Ground-state bootstrap of a Kerr oscillator with one-photon driving

A bosonic mode a has, with no cut-off on the number of quanta,
  H = a†²a² − 2a†a + 2(a† + a) − 0.25(a†²a + a†a²).
Bound its lowest eigenvalue E₀ on both sides.

Bounds, including derived ones, are rounded outwards (lower ones down, upper ones up). Widths and growth factors come from the printed numbers, and keep two significant digits.

Means are taken in a ground state, averaged over complex conjugation, so they are real. The equation of motion is
  [a, H] = 2a†a² − 0.5a†a − 0.25a² − 2a + 2
For y(m, n) = ⟨a†ᵐaⁿ⟩, stationarity is the recursion
  2(m − n) y(m + 1, n + 1) − 0.25(m − 2n) y(m + 1, n) − 0.25(2m − n) y(m, n + 1) + (m − n)(m + n − 3) y(m, n) + 0.25n(n − 9) y(m, n − 1) − 0.25m(m − 9) y(m − 1, n) = 0
Some of its first cases, as ⟨[O, H]⟩ = 0, are
  O = a: 2⟨a†a²⟩ − 0.25⟨a²⟩ − 0.5⟨a†a⟩ − 2⟨a⟩ + 2 = 0
  O = a²: 4⟨a†a³⟩ − 0.5⟨a³⟩ − ⟨a†a²⟩ − 2⟨a²⟩ + 3.5⟨a⟩ = 0
  O = a†a²: 2⟨a†²a³⟩ − 0.75⟨a†²a²⟩ − 2⟨a²⟩ + 3.5⟨a†a⟩ = 0
  O = a³: 6⟨a†a⁴⟩ − 0.75⟨a⁴⟩ − 1.5⟨a†a³⟩ + 4.5⟨a²⟩ = 0
No operator lowers the ground energy, so ⟨O†[H, O]⟩ ≥ 0:
  O = a: −2⟨a†²a²⟩ + 0.75⟨a†a²⟩ + 2⟨a†a⟩ − 2⟨a⟩ ≥ 0
  O = a†: 2⟨a†²a²⟩ − 0.75⟨a†a²⟩ + 2⟨a†a⟩ + ⟨a⟩ − 2 ≥ 0
  O = a†a: 0.25⟨a†a²⟩ − 2⟨a⟩ ≥ 0
  O = a²: −4⟨a†³a³⟩ + 1.5⟨a†²a³⟩ + 2⟨a†²a²⟩ − 3.5⟨a†a²⟩ ≥ 0
  O = a†²: 4⟨a†³a³⟩ − 1.5⟨a†²a³⟩ + 22⟨a†²a²⟩ − 3.5⟨a†a²⟩ + 16⟨a†a⟩ + 2⟨a⟩ − 4 ≥ 0

For a short certificate, H equals −5.58 + v†Gv, where the positive pivots of G's Gaussian elimination show that it is a sum of squares:
  v = (a², a†a, a, a†, 1), G = [0.1728, 0, 0.3054, 0, 0.201; 0, 0.8272, −0.7746, 0.2192, −2.082; 0.3054, −0.7746, 1.27598, −0.201, 2.324; 0, 0.2192, −0.201, 0.06082, −0.5432; 0.201, −2.082, 2.324, −0.5432, 5.51918], pivots ≈ 0.17, 0.83, 0.011, 0.0011, 0.010
So E₀ ≥ −5.58.

By themselves, squares O†O with O above degree 2 add nothing, since their leading terms can't cancel. They count in the rows that impose both ⟨O†O⟩ ≥ 0 and ⟨O†[H, O]⟩ ≥ 0. The table has the least and greatest ⟨H⟩ that the constraints allow, for all O up to a degree, from exactly checked semidefinite duals. The width between them is relative to 0.805, the best upper bound's gain over the best coherent state, whose energy is about −4.745.

constraints | free moments | lower | upper | width | seconds
squares only | 8 | −5.5544 | none | — | 0.01
both, degree 2 | 7 | −5.5543 | −4.864 | 0.86 | 0.02
both, degree 3 | 10 | −5.55008334 | −5.54995 | 1.7×10⁻⁴ | 0.04
both, degree 4 | 13 | −5.550083146 | −5.550083145 | 1.2×10⁻⁹ | 0.09

A trial state with 70 oscillator states gives E₀ ≤ −5.550083145. With constraints left out at degree 3, each bound's distance from the opposite end of the best interval, [−5.550083146, −5.550083145], grows by the factor in brackets:

restriction | lower | upper
O above degree 2 only annihilates | −5.5523 (×11000) | −5.512 (×290)
O above degree 2 has at most one creation operator | −5.5518 (×8800) | −5.517 (×250)
⟨O†[H, O]⟩ ≥ 0 only to degree 2, stationarity kept | −5.55074 (×3400) | −5.535 (×110)
⟨O†O⟩ only to degree 2 | −5.5525 (×12000) | −5.5440 (×46)

With ⟨H⟩ at most the trial state's energy, the constraints bound other means, beside uncertified values.

mean of | certified at degree 3 | an optimum with squares only
a†a | [1.70671, 1.70673] | 1.71
a†²a² | [1.82721, 1.82722] | 1.82
a† + a | [−2.39366, −2.39364] | −2.39
a†² + a² | [1.97229, 1.97231] | 1.96

The best coherent state, rounded to a = −1.2, gives E₀ ≤ −4.742. On the Fock states |0⟩, |1⟩, |2⟩, |3⟩, |4⟩,
  H = [0, 2, 0, 0, 0; 2, −2, 1.75√2, 0, 0; 0, 1.75√2, −2, 1.5√3, 0; 0, 0, 1.5√3, 0, 2.5; 0, 0, 0, 2.5, 4],
and the vector (0.32, −0.88, 1, −0.53, 0.14) gives E₀ ≤ −5.5470. The ratio ⟨a†²a²⟩/⟨a†a⟩² is in [0.6272, 0.6273], so the number distribution is narrower than Poisson's. The variance of a + a† is in [0.6561, 0.6563], below the vacuum's 1.